A lower bound worked in full for SO₂⁺ with O1–S–O2 at 90°, (5e, 4o)

The model geometry is C2v, with these bond lengths in Å: each S–O 1.44. Angle: O1–S–O2 131°. From there the angle O1–S–O2 is set to 90°. H is the Coulomb Hamiltonian of 5 electrons in the 4 natural orbitals of a ²A₂ CASSCF/cc-pVDZ solution, with 13 inner orbitals (7 a₁, 1 b₁, 5 b₂) kept full.

Orbitals (C2v labels; main atomic weights):
1 (a₁): on S; S 3s 54%, S 3p 28%
2 (b₁): π(S–O); O 2p 51%, S 3p 47%
3 (a₂): nonbonding π; O 2p 99%
4 (b₁): π*(S–O); S 3p 52%, O 2p 48%

With E_pq = Σ_σ a†_pσ a_qσ, and leaving out the constant energy of the nuclei and inner orbitals, H = Σ h_pq E_pq + ½ Σ (pq|rs)(E_pq E_rs − δ_qr E_ps). The integrals below, rounded to whole millihartrees (mEh), define this finite model, whose lower bounds say nothing about the continuum. Those not related to them by permutation symmetry are zero.
h₁₁ = −2670, h₂₂ = −2479, h₃₃ = −2231, h₄₄ = −2124, h₂₄ = 74
(11|11) = 525, (22|22) = 439, (33|33) = 529, (44|44) = 449, (11|22) = 383, (11|33) = 326, (11|44) = 413, (22|33) = 435, (22|44) = 433, (33|44) = 439
(12|12) = 33, (13|13) = 13, (14|14) = 64, (23|23) = 147, (24|24) = 106, (34|34) = 146
(11|24) = −71, (12|14) = −33, (22|24) = 4, (23|34) = 140, (24|33) = 103, (24|44) = 5

Enclose its lowest doublet energy E by a trial state and a certificate short enough to check.

Energy bounds are rounded outwards (lower ones down, upper ones up), and floors on eigenvalues and the certificate's constant are rounded down. Gaps come from the printed energies.

The determinant Φ with occupations |2210⟩ has E₀ = 2h₁₁ + 2h₂₂ + h₃₃ + (11|11) + (22|22) + 4(11|22) + 2(11|33) + 2(22|33) − 2(12|12) − (13|13) − (23|23) = −8737. These orthogonal functions have its spin:
E₄₃E₃₂Φ, with squared norm 2 and coupling to Φ h₂₄ + 2(11|24) − (12|14) + (22|24) + (23|34) + (24|33) = 212
E₄₂²Φ/2, with coupling to Φ (24|24) = 106, lies −2h₂₂ + 2h₄₄ − (22|22) + (44|44) − 4(11|22) + 4(11|44) − 2(22|33) + 2(33|44) + 2(12|12) − 2(14|14) + (23|23) − (34|34) = 787 above it
E₄₁²Φ/2, with coupling to Φ (14|14) = 64
On Φ and these, H − E₀ has the lower triangle [0; 212, 1097; 106, −207, 787; 64, 33, 33, 1163]. The coefficients 1, −0.2, −0.17, −0.04 give E ≤ −8737 − 70.5741/1.1105 ≤ −8800.55. Full CI, which is numerically exact, gives E ≤ −8813.306, so the correlation energy E₀ − E is 76.306 mEh.

On 5 electrons, H is a sum over pairs of K = (h + h′)/4 + v, where h and h′ act on the pair's two electrons and v is their repulsion. A doublet has on average 4 singlet and 6 triplet pairs. Each costs at least K's lowest eigenvalue for its spin (the D condition). The normalized pair 11 has 2×(−2670)/4 + 525 = −810.0, and 12 has (−2670 − 2479)/4 + 383 ± 33. Here are K's blocks, as rounded lower triangles, each with a floor on its eigenvalues that was proved by exact elimination.
Singlet 11, 22, 24, 33, 44: [−810.0; 33.0, −800.5; −46.7, 31.8, −611.8; 13.0, 147.0, 198.0, −586.5; 64.0, 106.0, 33.2, 146.0, −613.0] ≥ −896.0
Singlet 12, 14: [−871.3; −85.5, −721.5] ≥ −910.1
Singlet 13: at least −886.3
Singlet 23, 34: [−595.5; 261.5, −503.8] ≥ −815.2
Triplet 12, 14: [−937.3; −19.5, −849.5] ≥ −941.5
Triplet 13: at least −912.3
Triplet 23, 34: [−889.5; 18.5, −795.8] ≥ −893.1
Triplet 24: at least −823.8
So E ≥ −4×910.1 − 6×941.5 = −9289.4, a gap of 624% of the correlation energy.

Holes give the Q condition. The full shell has the Fock elements F₁₁ = −2670 + 525 + 2×383 − 33 + 2×326 − 13 + 2×413 − 64 = −11, F₂₂ = −2479 + 439 + 2×383 − 33 + 2×435 − 147 + 2×433 − 106 = 176, F₃₃ = −2231 + 529 + 2×326 − 13 + 2×435 − 147 + 2×439 − 146 = 392, F₄₄ = −2124 + 449 + 2×413 − 64 + 2×433 − 106 + 2×439 − 146 = 579 and F₂₄ = 40, and the energy tr(h + F) = −8368. Its 3 holes have −F for h and the same repulsion, and form 1.5 singlet and 1.5 triplet pairs.
Singlet 11, 22, 24, 33, 44: [536.0; 33.0, 263.0; −46.7, −22.6, 161.5; 13.0, 147.0, 198.0, 137.0; 64.0, 106.0, −21.2, 146.0, −130.0] ≥ −227.0
Singlet 12, 14: [333.5; −124.0, 193.0] ≥ 120.7
Singlet 13: 148.5
Singlet 23, 34: [298.0; 223.0, 99.5] ≥ −45.4
Triplet 12, 14: [267.5; −58.0, 65.0] ≥ 49.5
Triplet 13: 122.5
Triplet 23, 34: [4.0; 57.0, −192.5] ≥ −207.9
Triplet 24: −50.5
So E ≥ −8368 − 1.5×227.0 − 1.5×207.9 ≥ −9020.4, a gap of 271%.

Subtracting squares first does better. Let γ_pq = ⟨E_pq⟩ and Γ_pq,rs = Σ_στ ⟨a†_pσ a†_qτ a_sτ a_rσ⟩ = Γ_qp,sr = Γ_rs,pq in a real state, so that ⟨H⟩ = Σ h_pq γ_pq + ½ Σ (pr|qs) Γ_pq,rs. ‖B‖² is ⟨B†B⟩ summed over any spin components, P†_pq = a†_p↑a†_q↓ + a†_q↑a†_p↓ (one term if p = q), and σ_pq = a†_p σ a_q with Pauli's matrices.
s₁ = ‖P†₁₁ + 0.11P†₄₄ + 0.07P†₂₂‖² = 1.017 − γ₁₁ − 0.0049γ₂₂ − 0.0121γ₄₄ + 0.5Γ₁₁,₁₁ + 0.00245Γ₂₂,₂₂ + 0.00605Γ₄₄,₄₄ + 0.07Γ₁₁,₂₂ + 0.11Γ₁₁,₄₄ + 0.0077Γ₂₂,₄₄
s₂ = ‖P†₂₂ + 0.75P†₃₃ + 0.25P†₂₄ + 0.22P†₄₄‖² = 1.7359 − 1.0625γ₂₂ − 0.5625γ₃₃ − 0.1109γ₄₄ − 0.61γ₂₄ + 0.5Γ₂₂,₂₂ + 0.0625Γ₂₄,₂₄ + 0.0625Γ₂₄,₄₂ + 0.28125Γ₃₃,₃₃ + 0.0242Γ₄₄,₄₄ + 0.5Γ₂₂,₂₄ + 0.75Γ₂₂,₃₃ + 0.22Γ₂₂,₄₄ + 0.375Γ₂₄,₃₃ + 0.11Γ₂₄,₄₄ + 0.165Γ₃₃,₄₄
s₃ = ‖P†₁₄ − 0.64P†₁₂‖² = 2.8192 − 1.4096γ₁₁ − 0.4096γ₂₂ − γ₄₄ + 1.28γ₂₄ + 0.4096Γ₁₂,₁₂ + 0.4096Γ₁₂,₂₁ + Γ₁₄,₁₄ + Γ₁₄,₄₁ − 1.28Γ₁₂,₁₄ − 1.28Γ₁₂,₄₁
s₄ = ‖P†₂₃ + 0.37P†₃₄‖² = 2.2738 − γ₂₂ − 1.1369γ₃₃ − 0.1369γ₄₄ − 0.74γ₂₄ + Γ₂₃,₂₃ + Γ₂₃,₃₂ + 0.1369Γ₃₄,₃₄ + 0.1369Γ₃₄,₄₃ + 0.74Γ₂₃,₃₄ + 0.74Γ₂₃,₄₃
s₅ = ‖σ₁₁‖² = 3γ₁₁ − 3Γ₁₁,₁₁
s₆ = ‖P†₁₂ + 0.64P†₁₄‖² = 2.8192 − 1.4096γ₁₁ − γ₂₂ − 0.4096γ₄₄ − 1.28γ₂₄ + Γ₁₂,₁₂ + Γ₁₂,₂₁ + 0.4096Γ₁₄,₁₄ + 0.4096Γ₁₄,₄₁ + 1.28Γ₁₂,₁₄ + 1.28Γ₁₂,₄₁
s₇ = ‖P†₁₃‖² = 2 − γ₁₁ − γ₃₃ + Γ₁₃,₁₃ + Γ₁₃,₃₁
s₈ = ‖P†₃₃ − 0.84P†₂₂ + 0.53P†₂₄ − 0.18P†₄₄‖² = 2.2998 − 0.9865γ₂₂ − γ₃₃ − 0.3133γ₄₄ + 1.0812γ₂₄ + 0.3528Γ₂₂,₂₂ + 0.2809Γ₂₄,₂₄ + 0.2809Γ₂₄,₄₂ + 0.5Γ₃₃,₃₃ + 0.0162Γ₄₄,₄₄ − 0.8904Γ₂₂,₂₄ − 0.84Γ₂₂,₃₃ + 0.1512Γ₂₂,₄₄ + 1.06Γ₂₄,₃₃ − 0.1908Γ₂₄,₄₄ − 0.18Γ₃₃,₄₄

In ⟨H⟩ − 386s₁ − 206s₂ − 107.9s₃ − 188s₄ − 19.2s₅ − 55.7s₆ − 80.6s₇ − 39s₈, these coefficients change:
constant: −1.017×386 − 1.7359×206 − 2.8192×107.9 − 2.2738×188 − 2.8192×55.7 − 2×80.6 − 2.2998×39 ≥ −1889.75
γ₁₁: −2670 + 386 + 1.4096×107.9 − 3×19.2 + 1.4096×55.7 + 80.6 ≈ −2030.39
γ₂₂: −2479 + 0.0049×386 + 1.0625×206 + 0.4096×107.9 + 188 + 55.7 + 0.9865×39 ≈ −1931.86
γ₃₃: −2231 + 0.5625×206 + 1.1369×188 + 80.6 + 39 ≈ −1781.79
γ₄₄: −2124 + 0.0121×386 + 0.1109×206 + 107.9 + 0.1369×188 + 0.4096×55.7 + 0.3133×39 ≈ −1927.81
γ₂₄: 148 + 0.61×206 − 1.28×107.9 + 0.74×188 + 1.28×55.7 − 1.0812×39 ≈ 303.8
Γ₁₁,₁₁: 262.5 − 0.5×386 + 3×19.2 = 127.1
Γ₁₂,₁₂: 383 − 0.4096×107.9 − 55.7 ≈ 283.1
Γ₁₂,₂₁: 33 − 0.4096×107.9 − 55.7 ≈ −66.9
Γ₁₃,₁₃: 326 − 80.6 = 245.4
Γ₁₃,₃₁: 13 − 80.6 = −67.6
Γ₁₄,₁₄: 413 − 107.9 − 0.4096×55.7 ≈ 282.29
Γ₁₄,₄₁: 64 − 107.9 − 0.4096×55.7 ≈ −66.71
Γ₂₂,₂₂: 219.5 − 0.00245×386 − 0.5×206 − 0.3528×39 ≈ 101.8
Γ₂₃,₂₃: 435 − 188 = 247
Γ₂₃,₃₂: 147 − 188 = −41
Γ₂₄,₂₄: 433 − 0.0625×206 − 0.2809×39 ≈ 409.17
Γ₂₄,₄₂: 106 − 0.0625×206 − 0.2809×39 ≈ 82.17
Γ₃₃,₃₃: 264.5 − 0.28125×206 − 0.5×39 ≈ 187.06
Γ₃₄,₃₄: 439 − 0.1369×188 ≈ 413.26
Γ₃₄,₄₃: 146 − 0.1369×188 ≈ 120.26
Γ₄₄,₄₄: 224.5 − 0.00605×386 − 0.0242×206 − 0.0162×39 ≈ 216.55
Γ₁₁,₂₂: 33 − 0.07×386 = 5.98
Γ₁₁,₄₄: 64 − 0.11×386 = 21.54
Γ₁₂,₁₄: −142 + 1.28×107.9 − 1.28×55.7 ≈ −75.18
Γ₁₂,₄₁: −66 + 1.28×107.9 − 1.28×55.7 ≈ 0.82
Γ₂₂,₂₄: 8 − 0.5×206 + 0.8904×39 ≈ −60.27
Γ₂₂,₃₃: 147 − 0.75×206 + 0.84×39 = 25.26
Γ₂₂,₄₄: 106 − 0.0077×386 − 0.22×206 − 0.1512×39 ≈ 51.81
Γ₂₃,₃₄: 280 − 0.74×188 = 140.88
Γ₂₃,₄₃: 206 − 0.74×188 = 66.88
Γ₂₄,₃₃: 280 − 0.375×206 − 1.06×39 = 161.41
Γ₂₄,₄₄: 10 − 0.11×206 + 0.1908×39 ≈ −5.22
Γ₃₃,₄₄: 146 − 0.165×206 + 0.18×39 = 119.03
Sharing each, unrounded, among its equal moments gives new integrals, and a new K.
Singlet 11, 22, 24, 33, 44: [−760.99; 5.98, −762.34; −46.67, 11.08, −473.58; 13.00, 25.26, 114.13, −516.77; 21.54, 51.81, 50.01, 119.03, −530.81] ≥ −775.09
Singlet 12, 14: [−774.36; 0.79, −773.98] ≥ −774.99
Singlet 13: at least −775.25
Singlet 23, 34: [−722.41; 141.85, −393.87] ≥ −775.19
Triplet 12, 14: [−640.56; −0.03, −640.55] ≥ −640.59
Triplet 13: at least −640.05
Triplet 23, 34: [−640.41; −0.97, −634.40] ≥ −640.57
Triplet 24: at least −637.92
So E ≥ −1889.75 − 4×775.25 − 6×640.59 = −8834.29, a gap of 27%, and with the short trial state −8834.29 ≤ E ≤ −8800.55.

What each square buys, with the weights optimized afresh each time:
square | E ≥ with those up to it | E ≥ with all but it
s₁ | −9182 | −9031
s₂ | −9140 | −8998.5
s₃ | −9093 | −8970.5
s₄ | −9011.6 | −9031
s₅ | −8965.8 | −8874.6
s₆ | −8906.1 | −8952.7
s₇ | −8849.3 | −8906.1
s₈ | −8832.8 | −8849.3

A semidefinite program over all squares of aa, a†a† and a†a (DQG) certifies −8815.152 (a gap of 2.4%, in 0.07 s). Adding T1 and T2′, the sums of two squares of cubic operators whose three-electron terms cancel, gives −8813.307 (exact but for rounding).